Testing the largest local energy for a well between two plateaus

(a) A particle on the line has H = −d²/dx² + V with V = −(1/2) tanh⁴x + 8 tanh²x + tanh x (ħ²/2m = 1). E₀ is its lowest energy. Put t = tanh x ∈ (−1, 1), so that t′ = 1 − t² and V = −t⁴/2 + 8t² + t, which tends to 13/2 on the left and 17/2 on the right. Let φ > 0 have −φ′/φ = W, where W = −3t/2 − 4. Prove or refute the claim E₀ ≤ sup Hφ/φ.
(b) A particle on the line has H = −d²/dx² + V with V = −tanh⁴x + 8 tanh²x + tanh x (ħ²/2m = 1). Put t = tanh x ∈ (−1, 1), so that t′ = 1 − t² and V = −t⁴ + 8t² + t, which tends to 6 on the left and 8 on the right. Let φ > 0 have −φ′/φ = W, where W = −2t − 4. The rest is as in (a).
(c) A particle on the line has H = −d²/dx² + V with V = −4 tanh⁴x + 8 tanh²x + tanh x (ħ²/2m = 1). Put t = tanh x ∈ (−1, 1), so that t′ = 1 − t² and V = −4t⁴ + 8t² + t, which tends to 3 on the left and 5 on the right. Let φ > 0 have −φ′/φ = W, where W = 2t − 4. The rest is as in (a).

Bounds are rounded outwards (lower ones down, upper ones up). Gaps and percentages come from the rounded numbers as printed.

(a) The local energy is U = Hφ/φ = V + W′ − W². Here
  W′ = 3t²/2 − 3/2 and W² = 9t²/4 + 12t + 16
  U = −t⁴/2 + 29t²/4 − 11t − 35/2
  1/4 − U = t⁴/2 − 29t²/4 + 11t + 71/4 = (t + 1)[(1 − t)[(1/2)(t + 1)(1 − t) + 25/4] + 11] ≥ 0
so sup U ≤ 1/4 = 0.25. That would bound E₀ if φ were a trial state, but it is not normalizable.

The other half of Barta's inequality, E₀ ≥ inf U, holds for any other W too, and needs no decay. With W = at, U = −t⁴/2 + (−a² − a + 8)t² + t + a, and inf U is largest near a = 2.13. For W = 2t,
  W′ = 2 − 2t² and W² = 4t²
  U = −t⁴/2 + 2t² + t + 2
  U − 11/6 = −t⁴/2 + 2t² + t + 1/6 = (3/2)(t + 1/3)² + (1/2)t²(t + 1)(1 − t) ≥ 0
so E₀ ≥ 11/6 > 1.833. That exceeds 1/4, so the claim is false.

Upper bound. Take ψ = χ = e^(−x/4) sech²x, so that ψ′/χ = −2t − 1/4. Averaging over the normalized χ², (n + 4)⟨tⁿ⁺¹⟩ = n⟨tⁿ⁻¹⟩ − (1/2)⟨tⁿ⟩, so ⟨t⟩ = −1/8, ⟨t²⟩ = 17/80 and ⟨t⁴⟩ = 61/640. Then
  kinetic = ⟨4t² + t + 1/16⟩ = 17/20 − 1/8 + 1/16 = 63/80
  potential = ⟨−t⁴/2 + 8t² + t⟩ = −61/1280 + 17/10 − 1/8 = 391/256
and E₀ ≤ 63/80 + 391/256 = 2963/1280 < 2.315.

So 1.833 ≤ E₀ ≤ 2.315, a gap of 21% of the zero-point energy (2.32). Numerically (uncertified) E₀ ≈ 2.2910. On the same scale the lower bound misses it by 20%, and the upper by 1.0%.

(b) Here
  W′ = 2t² − 2 and W² = 4t² + 16t + 16
  U = −t⁴ + 6t² − 15t − 18
  2 − U = t⁴ − 6t² + 15t + 20 = (t + 1)[(1 − t)[(t + 1)(1 − t) + 4] + 15] ≥ 0
so sup U ≤ 2. That would bound E₀ if φ were a trial state, but it is not normalizable.

With W = bt + a, U = −t⁴ + (−b² − b + 8)t² + (1 − 2ab)t + b − a², and inf U is largest near a = 0.228 and b = 2.19. For W = 13t/6 + 1/4,
  W′ = 13/6 − 13t²/6 and W² = 169t²/36 + 13t/12 + 1/16
  U = −t⁴ + 41t²/36 − t/12 + 101/48
  U − 25/12 = −t⁴ + 41t²/36 − t/12 + 1/48 = (1/12)(t − 1/2)² + t²(t + 1)(1 − t) + t²/18 ≥ 0
so E₀ ≥ 25/12 > 2.083. That exceeds 2, so the claim is false.

Upper bound. Take ψ = χ = e^(−x/4) sech²x, so that ψ′/χ = −2t − 1/4. Averaging over the normalized χ², (n + 4)⟨tⁿ⁺¹⟩ = n⟨tⁿ⁻¹⟩ − (1/2)⟨tⁿ⟩, so ⟨t⟩ = −1/8, ⟨t²⟩ = 17/80 and ⟨t⁴⟩ = 61/640. Then
  kinetic = ⟨4t² + t + 1/16⟩ = 17/20 − 1/8 + 1/16 = 63/80
  potential = ⟨−t⁴ + 8t² + t⟩ = −61/640 + 17/10 − 1/8 = 947/640
and E₀ ≤ 63/80 + 947/640 = 1451/640 < 2.268.

So 2.083 ≤ E₀ ≤ 2.268, a gap of 8.1% of the zero-point energy (2.28). Numerically (uncertified) E₀ ≈ 2.2524. On the same scale the lower bound misses it by 7.4%, and the upper by 0.68%.

(c) Here
  W′ = 2 − 2t² and W² = 4t² − 16t + 16
  U = −4t⁴ + 2t² + 17t − 14
  1 − U = 4t⁴ − 2t² − 17t + 15 = (1 − t)[(1 − t)[4(t + 1)² + 6] + 5] ≥ 0
so sup U ≤ 1. That would bound E₀ if φ were a trial state, but it is not normalizable.

With W = at, U = −4t⁴ + (−a² − a + 8)t² + t + a, and inf U is largest near a = 1.32. For W = 4t/3,
  W′ = 4/3 − 4t²/3 and W² = 16t²/9
  U = −4t⁴ + 44t²/9 + t + 4/3
  U − 11/9 = −4t⁴ + 44t²/9 + t + 1/9 = (t + 1)[(t + 1/10)²(24/5 − 4t) + (71/1125 − 7t/225)] ≥ 0
so E₀ ≥ 11/9 > 1.222. That exceeds 1, so the claim is false.

Upper bound. Take ψ = χ = e^(−x/4) (sech x)^(3/2), so that ψ′/χ = −3t/2 − 1/4. Averaging over the normalized χ², (n + 3)⟨tⁿ⁺¹⟩ = n⟨tⁿ⁻¹⟩ − (1/2)⟨tⁿ⟩, so ⟨t⟩ = −1/6, ⟨t²⟩ = 13/48 and ⟨t⁴⟩ = 55/384. Then
  kinetic = ⟨9t²/4 + 3t/4 + 1/16⟩ = 39/64 − 1/8 + 1/16 = 35/64
  potential = ⟨−4t⁴ + 8t² + t⟩ = −55/96 + 13/6 − 1/6 = 137/96
and E₀ ≤ 35/64 + 137/96 = 379/192 < 1.974.

So 1.222 ≤ E₀ ≤ 1.974, a gap of 72% of the binding energy (1.04 below the continuum at 3). Numerically (uncertified) E₀ ≈ 1.9559. On the same scale the lower bound misses it by 71%, and the upper by 1.7%.